Raising a lower bound one operator at a time: one C–H σ bond and one C–Se σ bond of methaneselenol with its C–H5 bond stretched to 1.95 Å

Methaneselenol (CH₄Se, SMILES C[SeH]), with its C–H5 bond stretched from 1.09 to 1.95 Å. Bond lengths in Å: C–Se 1.96. We keep 4 electrons in 4 atom-centred combinations of RHF/def2-SVP orbitals, and freeze the other 40. They are 1 = sp(C→Se), 2 = sp(Se→C), 3 = sp(C→H5), 4 = s(H5).

Let a_p and b_p remove an up and a down electron from orbital p, and E_pq = a_p†a_q + b_p†b_q. Then H = Σ h_pq E_pq + ½ Σ (pq|rs) (E_pq E_rs − δ_qr E_ps) is defined by these rounded integrals, with h_pq = h_qp and (pq|rs) = (qp|rs) = (rs|pq). Any others are set to zero. That can drop small repulsion integrals, apart from their mean field, which we add to h. With that and the rounding, this H is only a model of the active space. Energies are in millihartree.
h11 = −1721, h22 = −1281, h33 = −1565, h44 = −1228, h12 = −322, h13 = −94, h14 = −6, h23 = −10, h24 = −9, h34 = −91
(11|11) = 742, (11|22) = 379, (11|33) = 559, (11|44) = 254, (22|22) = 506, (22|33) = 287, (22|44) = 181, (33|33) = 629, (33|44) = 315, (44|44) = 640
(12|12) = 15, (13|13) = 50, (23|23) = 3, (34|34) = 8
(11|12) = 22, (11|13) = 12, (11|14) = 2, (11|23) = 3, (11|24) = −2, (11|34) = −24, (22|12) = 29, (22|13) = 4, (22|14) = 3, (22|23) = −10, (22|24) = −7, (22|34) = −7, (33|13) = 20, (33|23) = 13, (33|34) = −15, (44|12) = 4, (44|13) = 16, (44|14) = −2, (44|23) = 9, (44|24) = 5, (44|34) = −5
(12|13) = 2, (12|23) = −2, (13|14) = −4, (13|24) = 2, (13|34) = 2

E₀ is the lowest energy of this finite-basis H for 4 electrons with total spin 0. ⟨H⟩ is linear in the moments γ_pq = ⟨E_pq⟩ and Γ(pq|rs) = ⟨E_pq E_rs⟩ − δ_qr γ_ps, the spin-free one- and two-electron reduced density matrices (RDMs). As H is real, we can take the state to be real, with γ_pq = γ_qp and Γ(pq|rs) = Γ(rs|pq) = Γ(qp|sr). Minimizing ⟨H⟩ over all values of the moments that meet a chosen set of necessary conditions is a semidefinite program, and gives a lower bound (the variational 2-RDM method, or bootstrap).

Our operators are the excitations E_pq, the triplet excitations M_pq = √6 b_p†a_q, the singlet pairs S_pq = b_q a_p + b_p a_q, the triplet pairs T_pq = √6 a_q a_p, the hole pairs S† and T†, and c_p = √2 a_p and c†. The square roots only clear fractions. Averaging a state over all directions of its spin leaves γ and Γ unchanged, so we always do so, for trial states too. Then γ and Γ determine the averages of our operators' products. Normal ordering gives
⟨E_pq†E_rs⟩ = δ_pr γ_qs + Γ(qp|rs)
⟨M_pq†M_rs⟩ = 3δ_pr γ_qs − Γ(qp|rs) − 2Γ(qs|rp)
⟨S_pq†S_rs⟩ = Γ(pr|qs) + Γ(ps|qr)
For holes, add 2δ_pq w_rs + 2δ_rs w_pq − δ_ps w_rq − δ_rq w_ps to each Γ(pq|rs), where w = δ − γ.

The N-representability conditions that we impose are:
- Sum rules, two for the number of electrons and one for the total spin: R = Σ γ_pp − 4, R_pq = Σ_r Γ(pq|rr) − 3γ_pq and V_pq = Σ_r Γ(pr|rq) are zero.
- Box bounds: 0 ≤ γ_pp ≤ 2, 0 ≤ Γ(pp|qq) ≤ 4, and any other γ is within ±1 and Γ within ±2.
- ⟨A†A⟩ ≥ 0 for each single operator A above.
- The square O†O has ⟨O†O⟩ ≥ 0 for every real combination O of the operators in a chosen basis, so that their moment matrix ⟨A†B⟩ is positive semidefinite. It has a block for each type of operator, and the constant 1 counts as type E. Complete blocks give the P (S, T), Q (S†, T†) and G (E, M) conditions.

This H is small enough to diagonalize, so we do that first. To make a trial state, we take the main kets of the exact lowest state, and optimize and round their amplitudes. This trial state, which we don't normalize, gives an upper bound. In its kets, pq creates the singlet pair a_p†b_q† + a_q†b_p†, and pp creates a_p†b_p†.
ψ = 100|12 34⟩ + 83|11 34⟩ + 76|22 34⟩ + 59|11 44⟩ + 58|12 44⟩ + 53|12 33⟩ + 47|22 33⟩ + 40|11 33⟩ + 37|22 44⟩ − 11|11 24⟩ + 8|14 22⟩ + 5|13 24⟩ − 5|24 33⟩ − 4|11 23⟩ + 3|13 22⟩ − 3|14 33⟩ + 2|23 44⟩
Its energy is U ≈ −4453.303, and its correlation energy, counted from the determinant of its most occupied natural orbitals, is 61. The orbitals hold 1.05, 0.96, 0.97 and 1.02 electrons. By the gap we mean U minus the lower bound, and by a gain or loss a rise or fall of the lower bound. We also solve with complete blocks beforehand, and use that bound and E₀ to judge our progress and decide when to stop.

We start with the operators that act on a single orbital:
Complete blocks: c, c†
Block E: 1, E11, E22, E33, E44
Block M: M11, M22, M33, M44
Block S: S11, S22, S33, S44
Block S†: S11†, S22†, S33†, S44†
The bound is then −5277.

At each step we look for single operators or small groups that would rule out the current minimizer, and shortlist them, mainly by cheap estimates that use ψ. We try each candidate by solving again, and keep the one that raises the bound most per operator. Those that we show or work through are picked afterwards: the winner, and a sample that favours large gains and violations. Choices are made before rounding, and ties or very near ties are broken arbitrarily. Gains, losses and computed bounds follow from the rounded gaps, so a very small gain or loss shows as zero. Moments, matrix entries, weights and other diagnostics are each rounded from unrounded values, so they can disagree in the last digits, or show as zero when small. Numbers are computed in floating point unless they are called proved. Proved bounds are rounded outwards, and the windows between them come from the printed numbers, as do percentages. By the minimizer we mean the optimal moments, taken near their analytic centre if they aren't unique.

The dual solution is a certificate: it writes ⟨H⟩ as the bound plus nonnegative terms, such as weighted squares. A term's slack is its value in ψ, so the slacks add up to the gap and show where the bound, or ψ, falls short. In a tight certificate, an operator's square can therefore have a large weight only if the operator nearly annihilates ψ. A certificate's split into squares isn't unique, so squares that we quote in different places can come from different splits.

Step 1. The gap is 824. We try 43 candidates.
Terms with most slack, taking at most one from each block: 28(2 − Γ(22|23)) has 57; the square of E11 + 0.83 E33 + 0.44 E22 − 2.27 with weight 209 has 56.
The off-diagonal moments that lower the minimizer's energy most, relative to ψ, are Γ(12|22) = −2 (0.46 in ψ; coefficient 58 in ⟨H⟩, counting every term with this moment), Γ(13|33) = −2 (0.02 in ψ; coefficient 40 in ⟨H⟩) and Γ(13|44) = −1.75 (0.06 in ψ; coefficient 32 in ⟨H⟩).
As a check, we then solve for each operator not yet in block E, with these gains: E12 → 122; E13 → 79; E14 → 27; E21 → 108; E23 → 111; E24 → 54; E31 → 77; E32 → 111; E34 → 86; E41 → 28; E42 → 56; E43 → 66.
And for each not yet in block M: M12 → 69; M13 → 32; M14 → 19; M21 → 83; M23 → 87; M24 → 37; M31 → 33; M32 → 87; M34 → 33; M41 → 19; M42 → 35; M43 → 53.
And for each not yet in block S: S12 → 59; S13 → 40; S14 → 24; S23 → 98; S24 → 48; S34 → 55.
And for each not yet in block S†: S12† → 145; S13† → 40; S14† → 24; S23† → 98; S24† → 47; S34† → 59.
The best of these is also the best of our candidates. We keep S12†, which puts a singlet pair into sp(C→Se) and sp(Se→C). The operator S12† + S22† puts an electron into the bonding combination of sp(C→Se) and sp(Se→C), φ1 + φ2 (where φ_p is orbital p), which already holds 1.97 electrons. So its square averages to only 0.028 in ψ, against 1.2 for S12† alone. The new certificate has S12† in the square of S22† + 0.72 S11† + 0.37 S12†, with weight 34, and its cross terms with S12† supply 50 of the coefficient 58 of Γ(12|22) in ⟨H⟩.

In tables, O combines the new operators, and perhaps some already in the basis, so that its square has a negative average at the minimizer.

Step 2. The gap is 679. We try 41 candidates, and show 10.
The minimizer has Γ(33|34) = 2 (0.41 in ψ; coefficient −30 in ⟨H⟩), γ33 = 1, γ34 = 1.00, γ44 = 1, Γ(33|33) = 0.01 and Γ(34|43) = −0.01. For O = E33 − E34,
⟨O†O⟩ = [γ33 + Γ(33|33)] + [γ44 + Γ(34|43)] − 2[γ34 + Γ(33|34)] = 1.01 + 0.99 − 6.00 = −4.00, against 0.44 in ψ.
Adding E34 would constrain Γ(11|34), Γ(34|44) and Γ(33|34), whose box-bound terms have slack 37 + 20 + 19 = 76. It gains 86.
Other candidates:
add | O | ⟨O†O⟩ | in ψ | gain
E23 | E22 − E23 − E33 | −6.0 | 1.2 | 108
E32 | E22 − E32 − E33 | −6.0 | 1.1 | 109
M31 | M31 + 0.7 M11 − 0.7 M33 | −13 | 3.3 | 34
M31, M41, M43 | M41 + 0.9 M31 − 0.9 M43 | −28 | 1.0 | 177
M32 | M32 − 0.8 M33 | −7.7 | 3.0 | 85
M42 | M42 + 0.9 M22 | −6.4 | 3.1 | 35
M43 | M43 − 0.9 M44 | −13 | 0.3 | 53
S24 | S24 + S44 | −8.0 | 0.87 | 48
S23† | S23† + 0.8 S11† + 0.8 S33† | −11 | 1.7 | 112
We keep S23†, which puts a singlet pair into sp(Se→C) and sp(C→H5).

Step 3. The gap is 567. We try 40 candidates, and show 6.
Slack in each block or other part of the certificate, leaving out any that rounds to zero: box bounds 342, single operators 14, E 79, M 17, S 14, S† 56, c 22, c† 23.
Off the diagonal, the energy is lowered most by Γ(13|33) = −2 (0.02 in ψ; coefficient 40 in ⟨H⟩), Γ(13|44) = −1.74 (0.06 in ψ; coefficient 32 in ⟨H⟩) and Γ(11|34) = 2 (0.90 in ψ; coefficient −48 in ⟨H⟩).
The minimizer has Γ(34|44) = −2 (0.45 in ψ; coefficient −10 in ⟨H⟩) and Γ(14|44) = 2 (0.02 in ψ; coefficient −4 in ⟨H⟩). For A = M43, B = M41, C = M44 and D = M31,
⟨A†A⟩ = 3γ33 − 2Γ(33|44) − Γ(34|43) = 1.01
⟨A†B⟩ = 3γ13 − 2Γ(13|44) − Γ(14|43) = 2.89, ⟨B†B⟩ = 3γ11 − 2Γ(11|44) − Γ(14|41) = 0.01
⟨A†C⟩ = 3γ34 − 3Γ(34|44) = 8.99, ⟨B†C⟩ = 3γ14 − 3Γ(14|44) = −6, ⟨C†C⟩ = 3γ44 − 3Γ(44|44) = 3.00
⟨A†D⟩ = −3Γ(13|43) = 6, ⟨B†D⟩ = −2Γ(11|34) − Γ(13|41) = −6, ⟨C†D⟩ = −Γ(13|44) − 2Γ(14|43) = 0.04, ⟨D†D⟩ = 3γ11 − 2Γ(11|33) − Γ(13|31) = 2.02
So O = A − 0.9B − 0.9C − 0.7D has ⟨O†O⟩ = −43, against 0.6 in ψ.
Adding M31, M41 and M43 would constrain Γ(13|22), Γ(11|34), Γ(34|44), Γ(33|34) and 11 more, whose box-bound terms have slack 38 + 37 + 20 + 19 + 92 = 206. They gain 172, and separately they gain 26, 19 and 53.
Other candidates:
add | O | ⟨O†O⟩ | in ψ | gain
E31 | E31 − 0.7 E22 + 0.7 E33 | −5.5 | 0.83 | 69
E34 | E33 − E34 | −4.0 | 0.44 | 86
M43 | M43 − 0.9 M44 | −13 | 0.3 | 53
S24 | S24 + S44 | −8.0 | 0.87 | 48
S34† | S44† + 0.9 S34† | −10 | 0.2 | 59
We keep E34, which moves an electron from s(H5) to sp(C→H5).

Step 4. The gap is 481. We try 39 candidates, and show 8.
The minimizer has Γ(22|24) = 2 (−0.03 in ψ; coefficient −14 in ⟨H⟩), Γ(24|44) = −2 (−0.03 in ψ; coefficient 10 in ⟨H⟩), γ22 = 1.00, γ24 = −0.09, γ44 = 1.00, Γ(22|22) = 0.01, Γ(22|44) = 0.99, Γ(24|42) = −0.96 and Γ(44|44) = 0.00. For O = E42 − 0.7 E22 + 0.7 E44,
⟨O†O⟩ = [γ22 + Γ(24|42)] + 0.49[γ22 + Γ(22|22)] + 0.49[γ44 + Γ(44|44)] − 1.4Γ(22|24) + 1.4[γ24 + Γ(24|44)] − 0.98Γ(22|44) = 0.04 + 0.49 + 0.49 − 2.80 − 2.93 − 0.97 = −5.68, against 0.72 in ψ.
Adding E42 would constrain Γ(24|44), Γ(22|24) and Γ(24|33), whose box-bound terms have slack 28 + 20 + 8 = 56. It gains 57.
Other candidates:
add | O | ⟨O†O⟩ | in ψ | gain
M13 | M13 + 0.7 M11 − 0.7 M33 | −13 | 3.6 | 24
M24 | M24 + 0.9 M22 | −6.9 | 3.0 | 37
M31 | M31 + 0.7 M11 − 0.7 M33 | −13 | 3.3 | 26
M34 | M34 + 0.8 M11 + 0.8 M44 | −8.7 | 1.2 | 92
S14 | S14 + 0.8 S33 − 0.8 S44 | −11 | 0.7 | 23
S34 | S11 − 0.9 S34 | −6.3 | 2.1 | 103
S24† | S22† − S24† | −8.3 | 1.2 | 61
We keep S34, which takes a singlet pair from sp(C→H5) and s(H5). To see why S44 and S34 go together, note that S44|12 44⟩ = S34|12 34⟩. These kets have amplitudes 58 and 100 in ψ, so they cancel in S44 − 0.58 S34. Its square averages to 0.0082 in ψ, against 0.55 for S44 alone. The new certificate has S34 in the square of S44 − 0.58 S34 + 0.11 S33 + 0.05 S11, with weight 69, and its cross terms with S34 supply all of the coefficient −8 of Γ(13|14) in ⟨H⟩.

Step 5. The gap is 378. We try 39 candidates, and show 14.
Slack by part: box bounds 246, single operators 23, E 40, S 24, S† 30, c 6, c† 9.
(a) The minimizer has Γ(13|33) = −2 (0.02 in ψ; coefficient 40 in ⟨H⟩), γ11 = 1.05, γ13 = 0.13, γ33 = 0.93, Γ(11|33) = 0.89, Γ(13|31) = −0.89 and Γ(33|33) = 0.03. For O = M31 − M33,
⟨O†O⟩ = [3γ11 − 2Γ(11|33) − Γ(13|31)] + [3γ33 − 3Γ(33|33)] − 2[3γ13 − 3Γ(13|33)] = 2.26 + 2.70 − 12.78 = −7.82, against 3.7 in ψ.
Adding M31 would constrain Γ(13|22), Γ(13|33) and Γ(11|13), whose box-bound terms have slack 38 + 16 + 16 = 70. It gains 25.
(b) The minimizer has Γ(22|24) = 2 (−0.03 in ψ; coefficient −14 in ⟨H⟩), Γ(24|44) = −2 (−0.03 in ψ; coefficient 10 in ⟨H⟩), γ22 = 0.95, γ24 = −0.10, γ44 = 1.07, Γ(22|22) = 0.01, Γ(22|44) = 0.93, Γ(24|42) = −0.91 and Γ(44|44) = 0.27. For O = M42 + 0.7 M22 − 0.7 M44,
⟨O†O⟩ = [3γ22 − 2Γ(22|44) − Γ(24|42)] + 0.49[3γ22 − 3Γ(22|22)] + 0.49[3γ44 − 3Γ(44|44)] − 4.2Γ(22|24) − 1.4[3γ24 − 3Γ(24|44)] + 0.98[Γ(22|44) + 2Γ(24|42)] = 1.90 + 1.38 + 1.18 − 8.40 − 7.98 − 0.87 = −12.79, against 3.6 in ψ.
Adding M42 would constrain Γ(24|44), Γ(22|24) and Γ(24|33), whose box-bound terms have slack 28 + 20 + 8 = 56. It gains 36.
(c) The minimizer has Γ(13|22) = 2 (0.08 in ψ; coefficient 8 in ⟨H⟩) and Γ(22|33) = 0.96. For O = E13 − 0.7 E22 + 0.7 E33,
⟨O†O⟩ = [γ33 + Γ(13|31)] + 0.49[γ22 + Γ(22|22)] + 0.49[γ33 + Γ(33|33)] − 1.4Γ(13|22) + 1.4Γ(13|33) − 0.98Γ(22|33) = 0.04 + 0.47 + 0.47 − 2.80 − 2.80 − 0.94 = −5.56, against 0.66 in ψ.
Adding E13 would constrain Γ(13|22), Γ(13|33), Γ(11|13) and Γ(13|43), whose box-bound terms have slack 38 + 16 + 16 + 8 = 78. It gains 78.
Gains from other candidates: E13 and E42 → 142; E24 → 57; E31 → 75; E31 and E42 → 139; E32 → 20; M12 → 41; M24 → 37; S24 → 48; S13† → 39; S24† → 62; S34† → 21.
We keep E13, which moves an electron from sp(C→H5) to sp(C→Se). The new certificate has E13 in the square of E22 − 0.58 E13 − 0.4 E33 − 0.74 + …, with weight 17, and its cross terms with E13 supply 8.0 of the coefficient 40 of Γ(13|33) in ⟨H⟩.

Step 6. The gap is 300. We try 38 candidates, and show 8.
(a) The minimizer has Γ(13|42) = −2 (−0.43 in ψ; coefficient 4 in ⟨H⟩), γ33 = 0.93, γ44 = 1.07, Γ(13|31) = −0.88 and Γ(24|42) = −0.90. For O = E13 + E24,
⟨O†O⟩ = [γ33 + Γ(13|31)] + [γ44 + Γ(24|42)] + 2Γ(13|42) = 0.05 + 0.17 − 4.00 = −3.78, against 0.10 in ψ.
Adding E24 would constrain Γ(24|44), Γ(22|24), Γ(24|33), Γ(13|42) and Γ(24|43), whose box-bound terms have slack 28 + 20 + 8 + 6 + 2 = 64. It gains 65.
(b) The minimizer has Γ(22|24) = 2 (−0.03 in ψ; coefficient −14 in ⟨H⟩), Γ(24|44) = −2 (−0.03 in ψ; coefficient 10 in ⟨H⟩), γ22 = 0.95, γ24 = −0.11, Γ(22|22) = 0.02, Γ(22|44) = 0.92 and Γ(44|44) = 0.28. For O = M42 + 0.7 M22 − 0.7 M44,
⟨O†O⟩ = [3γ22 − 2Γ(22|44) − Γ(24|42)] + 0.49[3γ22 − 3Γ(22|22)] + 0.49[3γ44 − 3Γ(44|44)] − 4.2Γ(22|24) − 1.4[3γ24 − 3Γ(24|44)] + 0.98[Γ(22|44) + 2Γ(24|42)] = 1.91 + 1.37 + 1.16 − 8.40 − 7.94 − 0.86 = −12.76, against 3.6 in ψ.
Adding M42 would constrain Γ(24|44), Γ(22|24) and Γ(24|33), whose box-bound terms have slack 28 + 20 + 8 = 56. It gains 36.
(c) The minimizer has Γ(12|31) = −2 (0.08 in ψ; coefficient 4 in ⟨H⟩) and Γ(24|43) = 2 (−0.07 in ψ; coefficient 0 in ⟨H⟩). For A = M23, B = M11 and C = M44,
⟨A†A⟩ = 3γ33 − 2Γ(22|33) − Γ(23|32) = 0.83
⟨A†B⟩ = −Γ(11|23) − 2Γ(12|31) = 2, ⟨B†B⟩ = 3γ11 − 3Γ(11|11) = 2.50
⟨A†C⟩ = −Γ(23|44) − 2Γ(24|43) = −2, ⟨B†C⟩ = −Γ(11|44) − 2Γ(14|41) = −0.74, ⟨C†C⟩ = 3γ44 − 3Γ(44|44) = 2.37
So O = A − 0.5B + 0.5C has ⟨O†O⟩ = −1.6, against 2.7 in ψ.
Adding M23 would constrain Γ(11|23), Γ(23|44), Γ(12|31) and Γ(24|43), whose box-bound terms have slack 15 + 9 + 7 + 2 = 33. It gains 3.
Gains from other candidates: E14, E41 and E42 → 108; E42 → 64; M24 → 38; S24 → 48; S24† → 62.
We keep E24, which moves an electron from s(H5) to sp(Se→C).

Step 7. The gap is 235.2. We try 37 candidates, and show 9.
Terms with most slack: the square of E33 + 0.78 E11 − 0.19 E34 − 1.59 + … with weight 120 has 38; the square of S22† + 0.58 S11† + 0.47 S12† − 0.2 S23† + … with weight 28 has 24.
(a) The minimizer has Γ(13|24) = −2 (0.00 in ψ; coefficient 4 in ⟨H⟩), Γ(11|11) = 0.23, Γ(11|12) = 0.73, Γ(11|22) = 0.93, Γ(12|21) = 0.84, Γ(13|14) = 0.07, Γ(14|23) = 0, Γ(33|44) = 0.88 and Γ(34|43) = 0.78. For O = S11 − S12 − 0.8 S34,
⟨O†O⟩ = 2Γ(11|11) + [Γ(11|22) + Γ(12|21)] + 0.64[Γ(33|44) + Γ(34|43)] − 4Γ(11|12) − 3.2Γ(13|14) + 1.6[Γ(13|24) + Γ(14|23)] = 0.46 + 1.77 + 1.06 − 2.92 − 0.22 − 3.20 = −3.05, against 1.0 in ψ.
Adding S12 would constrain Γ(13|24), whose box-bound term has slack 8. It gains 36.5.
(b) The minimizer has Γ(12|32) = 2 (−0.01 in ψ; coefficient −4 in ⟨H⟩), Γ(11|33) = 0.85, Γ(13|31) = −0.85 and Γ(22|22) = 0.03. For O = S13 − S22,
⟨O†O⟩ = [Γ(11|33) + Γ(13|31)] + 2Γ(22|22) − 4Γ(12|32) = 0.00 + 0.06 − 8.00 = −7.94, against 1.2 in ψ.
Adding S13 would constrain Γ(12|32), Γ(13|34) and Γ(14|33), whose box-bound terms have slack 8 + 6 + 2 = 16. It gains 9.7.
(c) The minimizer has Γ(13|41) = 1.37 (−0.45 in ψ; coefficient −8 in ⟨H⟩), γ33 = 0.91, γ34 = 0.90, γ44 = 1.09 and Γ(14|41) = −0.22. For O = E13 − 0.8 E14,
⟨O†O⟩ = [γ33 + Γ(13|31)] + 0.64[γ44 + Γ(14|41)] − 1.6[γ34 + Γ(13|41)] = 0.06 + 0.56 − 3.63 = −3.01, against 0.12 in ψ.
Adding E14 would constrain Γ(14|44), Γ(14|22), Γ(11|14) and Γ(14|33), whose box-bound terms have slack 13 + 10 + 3 + 2 = 28. It gains 44.2.
Gains from other candidates: E32 → 22.1; E43 → 31.3; M14 → 13.6; M32 → 9.9; M41 → 13.7; T23 and T24 → 14.2.
We keep E14, which moves an electron from s(H5) to sp(C→Se). The operator E14 − E13 takes an electron from the antibonding combination of s(H5) and sp(C→H5), φ4 − φ3, which holds only 0.14 electrons. So its square averages to only 0.15 in ψ, against 0.51 for E14 alone. The new certificate has E14 in the square of E22 + 0.8 E11 − 0.8 E13 + 0.19 E14 − 1.75 + …, with weight 26, and its cross terms with E14 supply all of the coefficient −8 of Γ(13|41) in ⟨H⟩.

Step 8. The gap is 191.0. We try 34 candidates.
Off the diagonal, the energy is lowered most by Γ(23|44) = −2 (−0.02 in ψ; coefficient 18 in ⟨H⟩), γ13 = 0.15 (0.07 in ψ; coefficient −188 in ⟨H⟩) and Γ(13|31) = −0.85 (−0.52 in ψ; coefficient 50 in ⟨H⟩).
As a check, we then solve for each operator not yet in block E, with these gains: E12 → 19.8; E21 → 33.5; E23 → 53.3; E31 → 17.0; E32 → 20.8; E41 → 0.4; E42 → 16.8; E43 → 30.0.
And for each not yet in block M: M12 → 28.6; M13 → 0.6; M14 → 5.5; M21 → 28.8; M23 → 6.6; M24 → 0.0; M31 → 1.1; M32 → 7.2; M34 → 7.4; M41 → 5.6; M42 → 0.0; M43 → 13.0.
And for each not yet in block S: S12 → 36.5; S13 → 18.4; S14 → 1.2; S23 → 0.4; S24 → 18.2.
And for each not yet in block S†: S13† → 21.6; S14† → 0.5; S24† → 11.1; S34† → 16.0.
The best of these is also the best of our candidates. We keep E23, which moves an electron from sp(C→H5) to sp(Se→C). The operator E23 + E13 puts an electron into the bonding combination of sp(Se→C) and sp(C→Se), φ2 + φ1, which already holds 1.97 electrons. So its square averages to only 0.028 in ψ, against 0.53 for E23 alone. The new certificate has E23 in the square of E13 + 0.78 E23 + 0.18 E22 − 0.17 + …, with weight 50.

Step 9. The gap is 137.7. We try 31 candidates, and show 11.
Terms with most slack: the square of E33 + 0.79 E11 − 0.18 E34 − 1.63 + … with weight 150 has 44; the square of S22 + 0.88 S33 + 0.1 S11 − 0.1 S34 + … with weight 14 has 15.
(a) The minimizer has Γ(13|34) = −2 (0.03 in ψ; coefficient 4 in ⟨H⟩), γ33 = 0.93, Γ(13|31) = −0.54 and Γ(34|43) = 0.57. For O = E13 + 0.8 E43,
⟨O†O⟩ = [γ33 + Γ(13|31)] + 0.64[γ33 + Γ(34|43)] + 1.6Γ(13|34) = 0.39 + 0.96 − 3.20 = −1.85, against 1.6 in ψ.
Adding E43 gains 28.5.
(b) The minimizer has Γ(13|24) = −2 (0.00 in ψ; coefficient 4 in ⟨H⟩), γ11 = 1.01, γ44 = 1.10 and Γ(24|42) = −0.46. For O = E24 + E31,
⟨O†O⟩ = [γ44 + Γ(24|42)] + [γ11 + Γ(13|31)] + 2Γ(13|24) = 0.64 + 0.47 − 4.00 = −2.89, against 1.0 in ψ.
Adding E31 gains 18.0.
(c) The minimizer has Γ(13|24) = −2 (0.00 in ψ; coefficient 4 in ⟨H⟩) and Γ(33|34) = 0.01 (0.41 in ψ; coefficient −30 in ⟨H⟩). For A = S34†, B = S33† and C = S12†,
⟨A†A⟩ = 2 − γ33 − γ44 + Γ(33|44) + Γ(34|43) = 1.47
⟨A†B⟩ = −2γ34 + 2Γ(33|34) = −1.63, ⟨B†B⟩ = 4 − 4γ33 + 2Γ(33|33) = 0.56
⟨A†C⟩ = Γ(13|24) + Γ(14|23) = −2, ⟨B†C⟩ = 2Γ(13|23) = 0.52, ⟨C†C⟩ = 2 − γ11 − γ22 + Γ(11|22) + Γ(12|21) = 1.41
So O = A + 0.8B + 0.6C has ⟨O†O⟩ = −2.2, against 0.85 in ψ.
Adding S34† gains 17.5.
Gains from other candidates: E12 → 24.8; M12 → 25.6; M12 and M23 → 35.1; M32 → 0.3; S12 → 25.6; S13 → 17.5; S13† → 17.1; S14† → 2.2.
We keep E43, which moves an electron from sp(C→H5) to s(H5). The new certificate has E43 in the square of E33 + 0.74 E11 + 0.31 E43 + 0.04 E13 − 2.24 + …, with weight 167, and its cross terms with E43 supply all of the coefficient 4 of Γ(13|34) in ⟨H⟩.

Step 10. The gap is 109.2. We try 30 candidates, and show 8.
(a) The minimizer has Γ(12|32) = 2 (−0.01 in ψ; coefficient −4 in ⟨H⟩), γ11 = 0.98, γ22 = 1.00, Γ(11|22) = 0.79, Γ(12|21) = 0.56, Γ(22|33) = 1.08 and Γ(23|32) = −0.28. For O = M21 + M32,
⟨O†O⟩ = [3γ11 − 2Γ(11|22) − Γ(12|21)] + [3γ22 − 2Γ(22|33) − Γ(23|32)] − 6Γ(12|32) = 0.80 + 1.12 − 12.00 = −10.08, against 2.8 in ψ.
Adding M21 and M32 gains 25.1, and separately they gain 18.0 and 0.3.
(b) The minimizer has Γ(12|33) = 2 (0.95 in ψ; coefficient 0 in ⟨H⟩) and Γ(11|12) = 0.38 (0.51 in ψ; coefficient 44 in ⟨H⟩). For A = M12, B = M11 and C = M33,
⟨A†A⟩ = 3γ22 − 2Γ(11|22) − Γ(12|21) = 0.87
⟨A†B⟩ = 3γ12 − 3Γ(11|12) = 1.78, ⟨B†B⟩ = 3γ11 − 3Γ(11|11) = 1.51
⟨A†C⟩ = −Γ(12|33) − 2Γ(13|32) = −1.09, ⟨B†C⟩ = −Γ(11|33) − 2Γ(13|31) = 0.62, ⟨C†C⟩ = 3γ33 − 3Γ(33|33) = 1.80
So O = A − 0.8B + 0.5C has ⟨O†O⟩ = −2.1, against 0.53 in ψ.
Adding M12 gains 34.5.
(c) The minimizer has Γ(13|24) = −2 (0.00 in ψ; coefficient 4 in ⟨H⟩), Γ(12|22) = 0.73 (0.46 in ψ; coefficient 58 in ⟨H⟩), Γ(14|23) = 0, Γ(22|22) = 0.10, Γ(23|24) = −0.02, Γ(33|44) = 0.82 and Γ(34|43) = 0.54. For O = S12 − 0.9 S22 + 0.7 S34,
⟨O†O⟩ = [Γ(11|22) + Γ(12|21)] + 1.62Γ(22|22) + 0.49[Γ(33|44) + Γ(34|43)] − 3.6Γ(12|22) + 1.4[Γ(13|24) + Γ(14|23)] − 2.52Γ(23|24) = 1.35 + 0.16 + 0.67 − 2.63 − 2.80 + 0.05 = −3.20, against 0.85 in ψ.
Adding S12 gains 36.5.
Gains from other candidates: E32 → 8.5; M41 → 0.9; S13 → 9.9; S24 → 8.8; S13† → 17.9.
We keep S12, which takes a singlet pair from sp(C→Se) and sp(Se→C). The operator S12 − S11 takes an electron from the antibonding combination of sp(Se→C) and sp(C→Se), φ2 − φ1, which holds only 0.03 electrons. So its square averages to only 0.036 in ψ, against 1.2 for S12 alone. The new certificate has S12 in the square of S12 − 0.98 S22 − 0.43 S11 + 0.04 S34 + …, with weight 34, and its cross terms with S12 supply 2.6 of the coefficient 4 of Γ(13|24) in ⟨H⟩.

Step 11. The gap is 72.7. We try 32 candidates, and show 9.
Slack by part: box bounds 24, E 31, M 1, S 3, S† 4, c 6, c† 4.
Terms with most slack: the square of E11 + 0.89 E33 + 0.58 E22 − 2.22 + … with weight 220 has 16; 8.0(2 − Γ(12|33)) has 8; 4.0(2 − Γ(12|32)) has 8.
(a) The minimizer has Γ(13|24) = −2 (0.00 in ψ; coefficient 4 in ⟨H⟩), γ11 = 1.06, γ44 = 1.08, Γ(13|31) = −0.58 and Γ(24|42) = −0.58. For O = E24 + E31,
⟨O†O⟩ = [γ44 + Γ(24|42)] + [γ11 + Γ(13|31)] + 2Γ(13|24) = 0.50 + 0.48 − 4.00 = −3.02, against 1.0 in ψ.
Adding E31 gains 13.3.
(b) The minimizer has Γ(12|32) = 2 (−0.01 in ψ; coefficient −4 in ⟨H⟩), Γ(11|33) = 0.86 and Γ(22|22) = 0.29. For O = S13 − S22,
⟨O†O⟩ = [Γ(11|33) + Γ(13|31)] + 2Γ(22|22) − 4Γ(12|32) = 0.28 + 0.58 − 8.00 = −7.14, against 1.2 in ψ.
Adding S13 gains 10.8.
(c) The minimizer has γ22 = 0.93, γ33 = 0.92, Γ(11|22) = 0.67, Γ(12|21) = 0.63, Γ(22|33) = 0.93 and Γ(23|32) = −0.33. For O = M12 + M23,
⟨O†O⟩ = [3γ22 − 2Γ(11|22) − Γ(12|21)] + [3γ33 − 2Γ(22|33) − Γ(23|32)] − 6Γ(12|32) = 0.82 + 1.23 − 12.00 = −9.95, against 2.6 in ψ.
Adding M12 and M23 gains 20.0, and separately they gain 11.3 and 0.5.
Gains from other candidates: E12 → 20.0; M12 → 11.3; M13 → 3.4; M32 → 0.4; S13† → 13.8; S34† → 5.2.
We keep E12, which moves an electron from sp(Se→C) to sp(C→Se). The new certificate has E12 in the square of E22 + 0.63 E12 − 0.1 E23 − 1.69 + …, with weight 32, and its cross terms with E12 supply all of the coefficient −4 of Γ(12|32) in ⟨H⟩.

Step 12. The gap is 52.7. We try 31 candidates, and show 7.
Terms with most slack: the square of E11 + 0.79 E33 + 0.67 E22 − 2.33 + … with weight 282 has 16; the square of c1 − 0.99 c2 − 0.31 c3 + … with weight 65 has 6.
Off the diagonal, the energy is lowered most by γ13 = 0.27 (0.07 in ψ; coefficient −188 in ⟨H⟩), Γ(11|34) = 1.12 (0.90 in ψ; coefficient −48 in ⟨H⟩), Γ(13|24) = −2 (0.00 in ψ; coefficient 4 in ⟨H⟩) and Γ(11|13) = −0.22 (0.03 in ψ; coefficient 24 in ⟨H⟩).
add | O | ⟨O†O⟩ | in ψ | gain
E31 | E24 + E31 | −3.1 | 1.0 | 19.1
E32 | E14 − E32 | −2.8 | 1.0 | 10.4
M13 | M33 + 0.7 M13 + 0.7 M44 − 0.5 M11 | −0.36 | 1.1 | 0.8
M34 | M34 − 0.6 M33 | −0.26 | 0.022 | 4.1
S13† | S13† + 0.9 S11† − 0.7 S22† | −2.4 | 0.39 | 12.4
T12, T34 | T12 + T34 | −7.9 | 0.01 | 7.9
T12†, T34† | T12† + T34† | −7.9 | 0.01 | 7.9
We keep E31, which moves an electron from sp(C→Se) to sp(C→H5).

Step 13. The gap is 33.6. We try 30 candidates, and show 8.
(a) The minimizer has Γ(12|34) = 1.06 (0.77 in ψ; coefficient 0 in ⟨H⟩) and Γ(12|43) = 1.13 (0.90 in ψ; coefficient 0 in ⟨H⟩). For A = E12, B = E43, C = E21 and D = E34,
⟨A†A⟩ = γ22 + Γ(12|21) = 1.57
⟨A†B⟩ = Γ(12|34) = 1.06, ⟨B†B⟩ = γ33 + Γ(34|43) = 1.66
⟨A†C⟩ = Γ(12|12) = 0.37, ⟨B†C⟩ = Γ(12|43) = 1.13, ⟨C†C⟩ = γ11 + Γ(12|21) = 1.65
⟨A†D⟩ = Γ(12|43) = 1.13, ⟨B†D⟩ = Γ(34|34) = 0.17, ⟨C†D⟩ = Γ(12|34) = 1.06, ⟨D†D⟩ = γ44 + Γ(34|43) = 1.80
So O = A − B + 0.9C − 0.9D has ⟨O†O⟩ = −0.91, against 1.1 in ψ.
Adding E21 gains 13.6.
(b) The minimizer has Γ(12|32) = 0.21 (−0.01 in ψ; coefficient −4 in ⟨H⟩) and Γ(11|13) = −0.10 (0.03 in ψ; coefficient 24 in ⟨H⟩). For A = S13†, B = S11† and C = S22†,
⟨A†A⟩ = 2 − γ11 − γ33 + Γ(11|33) + Γ(13|31) = 0.32
⟨A†B⟩ = −2γ13 + 2Γ(11|13) = −0.55, ⟨B†B⟩ = 4 − 4γ11 + 2Γ(11|11) = 0.68
⟨A†C⟩ = 2Γ(12|32) = 0.43, ⟨B†C⟩ = 2Γ(12|12) = 0.74, ⟨C†C⟩ = 4 − 4γ22 + 2Γ(22|22) = 0.82
So O = A + 0.9B − 0.8C has ⟨O†O⟩ = −1.3, against 0.39 in ψ.
Adding S13† gains 6.6.
Gains from other candidates: E32 → 8.0; M12 → 3.2; M21, M31 and M32 → 5.1; S14 and S23 → 2.5; S24 → 1.5; T12†, T13† and T23† → 3.1.
We keep E21, which moves an electron from sp(C→Se) to sp(Se→C). The operator E21 − E22 takes an electron from the antibonding combination of sp(C→Se) and sp(Se→C), φ1 − φ2, which holds only 0.03 electrons. So its square averages to only 0.085 in ψ, against 1.6 for E21 alone. The new certificate has E21 in the square of E11 − 0.82 E22 + 0.71 E21 − 0.54 + …, with weight 87, and its cross terms with E21 supply −169 of the coefficient −644 of γ12 in ⟨H⟩.

Step 14. The gap is 20.00. We try 29 candidates, and show 8.
Slack by part: E 13.5, M 1.3, S 1.5, S† 1.1, c 2.6.
Terms with most slack: the square of E11 + 0.86 E22 + 0.28 E33 − 2.16 + … with weight 201 has 5; the square of c2 − 0.95 c1 + 0.3 c3 + … with weight 31 has 2.6; the square of M33 + 0.98 M44 + … with weight 51 has 1.3.
Off the diagonal, the energy is lowered most by γ13 = 0.13 (0.07 in ψ; coefficient −188 in ⟨H⟩), Γ(13|31) = −0.64 (−0.52 in ψ; coefficient 50 in ⟨H⟩) and Γ(23|33) = −0.20 (0.01 in ψ; coefficient 26 in ⟨H⟩).
add | O | ⟨O†O⟩ | in ψ | gain
E32 | E31 − E32 − 0.8 E33 + 0.5 E34 | −0.70 | 0.16 | 10.44
M21 | M21 + 0.9 M11 − 0.9 M33 − 0.8 M44 | −0.033 | 0.048 | 0.12
M34 | M33 − 0.9 M34 + 0.4 M44 | −0.18 | 0.029 | 1.48
S13, S23 | S13 − 0.8 S23 − 0.7 S33 | −0.62 | 0.20 | 8.06
S23 | S33 + 0.6 S23 − 0.5 S34 | −0.26 | 0.24 | 0.84
S24 | S44 + 0.8 S24 − 0.8 S34 + 0.7 S33 | −0.32 | 0.34 | 0.85
S13† | S13† + 0.7 S11† − 0.7 S22† + 0.6 S23† | −0.61 | 0.052 | 4.11
S13†, S14†, S34† | S11† + 0.9 S13† + 0.9 S14† − 0.8 S22† + 0.2 S34† | −1.5 | 0.19 | 9.26
We keep E32, which moves an electron from sp(Se→C) to sp(C→H5). Note that E32|12 34⟩ = E31|11 34⟩ and E32|13 24⟩ = E31|11 34⟩. In ψ, |12 34⟩, |13 24⟩ and |11 34⟩ have amplitudes 100, 5 and 83, so they cancel in E32 − 1.3 E31. Its square averages to 0.10 in ψ, against 0.51 for E32 alone. The new certificate has E32 in the square of E31 − 0.81 E32 − 0.18 E33 − 1.22 + …, with weight 28, and its cross terms with E32 supply 8.1 of the coefficient 26 of Γ(23|33) in ⟨H⟩.

Step 15. The gap is 9.56. We try 28 candidates, and show 10.
Off the diagonal, the energy is lowered most by γ13 = 0.090 (0.065 in ψ; coefficient −188 in ⟨H⟩), Γ(13|31) = −0.60 (−0.52 in ψ; coefficient 50 in ⟨H⟩), Γ(11|34) = 0.930 (0.899 in ψ; coefficient −48 in ⟨H⟩) and γ34 = 0.859 (0.855 in ψ; coefficient −182 in ⟨H⟩).
add | O | ⟨O†O⟩ | in ψ | gain
E42 | E13 + 0.8 E23 + 0.5 E31 + 0.5 E42 − 0.1 E33 | −0.030 | 0.056 | 0.66
M12 | M12 − 0.8 M11 + 0.1 M33 | −0.012 | 0.032 | 0.08
M12, M41, M43 | M12 − 0.7 M11 − 0.5 M43 + 0.3 M41 | −0.42 | 0.29 | 2.39
M21, M34 | M34 − 0.8 M21 + 0.5 M22 − 0.5 M33 | −0.49 | 0.11 | 1.66
M23 | M11 + M22 − M33 − M44 + 0.3 M23 | −0.086 | 0.061 | 0.54
M34 | M33 − 0.9 M34 + 0.4 M44 | −0.18 | 0.029 | 1.53
M43 | M43 − M44 − 0.4 M33 | −0.18 | 0.028 | 1.22
S24† | S11† − 0.9 S24† + 0.6 S12† − 0.5 S23† | −0.38 | 0.15 | 0.30
S34† | S34† + S44† + 0.8 S33† | −0.31 | 0.008 | 2.15
T12, T24, T34 | T12 + 0.8 T34 + 0.1 T24 | −0.10 | 0.015 | 0.36
We keep S34†, which puts a singlet pair into sp(C→H5) and s(H5). Note that S44†|12 33⟩ = −S34†|12 34⟩. These kets have amplitudes 53 and 100 in ψ, so they cancel in S44† + 0.53 S34†. Its square averages to 0.0034 in ψ, against 0.45 for S44† alone. The new certificate has S34† in the square of S44† + 0.97 S34† + 0.71 S33† + 0.14 S22† + …, with weight 15, and its cross terms with S34† supply −102 of the coefficient −182 of γ34 in ⟨H⟩.

Step 16. The gap is 7.41. We try 27 candidates, and show 9.
Terms with most slack: the square of E13 + 0.75 E23 + 0.68 E31 − 1.69 + … with weight 46 has 2.4; the square of M33 + M44 + … with weight 47 has 1.1.
add | O | ⟨O†O⟩ | in ψ | gain
E41 | E44 − 0.9 E41 − 0.8 E11 − 0.8 E31 − 0.5 E21 + 0.5 E34 | −0.53 | 0.19 | 0.75
M13 | M11 + M22 − M33 − M44 − 0.2 M13 | −0.10 | 0.044 | 0.61
M14 | M33 + M44 + 0.4 M14 | −0.21 | 0.16 | 0.74
S14 | S44 − 0.6 S34 − 0.4 S14 | −0.091 | 0.11 | 0.33
S14, S23 | S14 − S23 − 0.6 S44 | −0.30 | 0.29 | 0.61
S13† | S44† − 0.8 S13† − 0.8 S33† | −0.34 | 0.19 | 0.89
S14† | S11† + S14† − 0.8 S23† + 0.6 S12† | −0.59 | 0.16 | 0.68
S24† | S11† − S24† + 0.6 S12† − 0.6 S23† | −0.48 | 0.17 | 0.42
T13†, T34† | T34† − 0.2 T13† | −0.070 | 0.031 | 0.45
We keep S13†, which puts a singlet pair into sp(C→Se) and sp(C→H5). Note that S13†|22 34⟩ = −S23†|12 34⟩. These kets have amplitudes 76 and 100 in ψ, so they cancel in S13† + 0.76 S23†. Its square averages to 0.023 in ψ, against 0.44 for S13† alone. The new certificate has S13† in the square of S13† + 0.68 S23† + 0.26 S11† + 0.21 S33† + …, with weight 36, and its cross terms with S13† supply −69 of the coefficient −188 of γ13 in ⟨H⟩.

With 16 operators added, the bound is −4459.82 and the gap is 6.52. We stop here to keep the program small.

Gains from completing one block: E → 0.79; M → 3.61; S → 1.38; S† → 1.07; T → 1.32; T† → 1.32.
Completing every block, which gives all of P, Q and G, would leave a gap of 1.844. Adding the T1 and T2 conditions as well, ⟨O†O + OO†⟩ ≥ 0 for every cubic O, would leave 0.251.

To see which of the first 15 choices still matter, we take each out of the final basis in turn:
operators | gain when added | loss if removed now
S12† | 145 | 7.17
S23† | 112 | 0.64
E34 | 86 | 18.81
S34 | 103 | 1.74
E13 | 78 | 22.92
E24 | 65 | 57.4
E14 | 44.2 | 23.7
E23 | 53.3 | 0.55
E43 | 28.5 | 11.24
S12 | 36.5 | 1.17
E12 | 20.0 | 16.50
E31 | 19.1 | 9.45
E21 | 13.6 | 15.04
E32 | 10.44 | 5.48
S34† | 2.15 | 2.31

A cheaper search takes the candidate with the highest score per operator at each step, without trying the others. Let −v be the lowest eigenvalue that the candidate's block would have at the minimizer, and s the average in ψ of that eigenvector's square. To offset the factors √6, we divide the violations in blocks M, T and T† by 3 before comparing them. From the same start, each score picks up to 13 operators, and stops sooner if it finds no candidate that fits. These are its picks, and the gap after each:
By the violation v: S34† → 765; S13† → 724; S14† → 683; S23† → 585; S24† → 464; S12† → 294.1; S34 → 215.2; E41 → 192.8; E23 → 154.1; E13 → 105.6; E24 → 66.8; S12 → 58.8; E14 → 55.9.
By the relative violation v/(v + s): S12† → 679; S12 → 601; E13 → 526; E14 → 475; E24 → 417; E23 → 295.9; S13 → 272.7; S23 → 249.5; M43 → 205.8; S34 → 128.6; M12 → 128.0; S14 → 81.3; S34† → 80.7.
By their product v²/(v + s): S34† → 765; S14† → 731; S23† → 634; S24† → 534; S12† → 383; S13† → 294.1; S12 → 217.0; E32 → 186.3; E14 → 159.6; E12 → 107.6; E43 → 87.6; E21 and E34 → 28.38.
The search above left 20.00 after 13 operators.

For a proof in whole numbers, we take the conditions that we chose, and leave out operators or split blocks wherever that loses little. We then search for whole numbers near their sum-of-squares certificate for 10⟨H⟩, by lattice reduction and simulated annealing, having found nothing good enough for 4⟨H⟩. Each Gram matrix Z below is given by its lower triangle. It is positive semidefinite, since in Gaussian elimination no pivot is negative, and a zero pivot has only zeros beside it, and so Σ Z_AB ⟨A†B⟩ ≥ 0.

1: 23887
E11: −9492 4670
E22: −8025 2478 3932
E33: −6983 2617 1716 2940
E12: 590 −891 603 −381 618
E21: 12 636 −704 96 −545 516
E13: 886 −449 −362 −78 9 −45 293
E43: −1995 619 622 824 −2 −74 −8 253
E31: −479 261 225 −22 −31 3 116 1 246
E24: 235 −86 −120 −83 0 13 20 −8 5 216
E34: 1893 −680 −513 −782 74 2 19 −222 2 53 214
E14: −97 40 37 −32 16 0 −25 8 10 197 36 192
E32: 206 −114 −105 29 18 6 −121 −1 −201 −16 −6 −15 170
E23: −3 −7 16 −10 −6 −19 153 5 127 15 1 0 −111 111
Pivots: 23887, 898, 673, 24, 3.0, 1.1, 40, 0.09, 18, 5.6, 0.07, 1.2, 0.31, 0.15

M33: 467
M44: 467 467
Pivots: 467, 0

S12: 187
S22: −161 145
S34: 15 −3 116
S33: −48 34 −103 101
S44: 5 −15 −100 82 92
S11: −78 61 −22 33 13 39
Pivots: 187, 6.4, 99, 2.8, 0.11, 0.05

S12†: 655
S13†: 61 361
S22†: 435 −10 301
S44†: −5 −4 15 264
S11†: 394 92 249 −13 251
S23†: 17 245 −24 4 48 173
S34†: 0 39 11 172 −3 17 155
S33†: 45 88 29 49 34 37 104 134
Pivots: 655, 355, 4.9, 199, 0.39, 2.0, 2.0, 0.64

Sum rules: −3555 R − 639 R11 + 80 R12 + 320 R13 − 14 R14 − 1369 R22 + 180 R23 + 132 R24 + 634 R33 − 358 R34 + 3179 R44 − 901 V11 − 394 V12 − 72 V13 − 26 V14 − 925 V22 − 106 V23 − 32 V24 + 501 V33 − 30 V34 + 709 V44
Subtract the averages of all these from 10⟨H⟩. For example, these coefficients of 10⟨H⟩ split as follows:
γ12: −6440 = −2388 (E) − 3806 (S†) − 240 (sum rules) − 6 (remainder)
γ34: −1820 = −1788 (E) − 1104 (S†) + 1074 (sum rules) − 2 (remainder)
Γ(11|34): −480 = −122 (E) − 358 (sum rules)
Γ(12|22): 580 = −202 (E) − 644 (S) + 1740 (S†) − 314 (sum rules)
Γ(13|31): 500 = 539 (E) + 361 (S†) − 400 (sum rules)
The remainder is −44595 − 6γ12 − 2γ34 + Γ(33|33) + Γ(44|44), which by the box bounds is at least −44603.
So E₀ ≥ −44603/10. The computed bound was −4459.82, so this shorter proof gives up 0.48.

With the trial state, we have proved −4460.30 ≤ E₀ ≤ −4453.30, a window of 7.00, or 11% of ψ's correlation energy. Our earlier diagonalization gave E₀ ≈ −4453.55, so the lower bound is off by 6.75 and the upper by 0.25.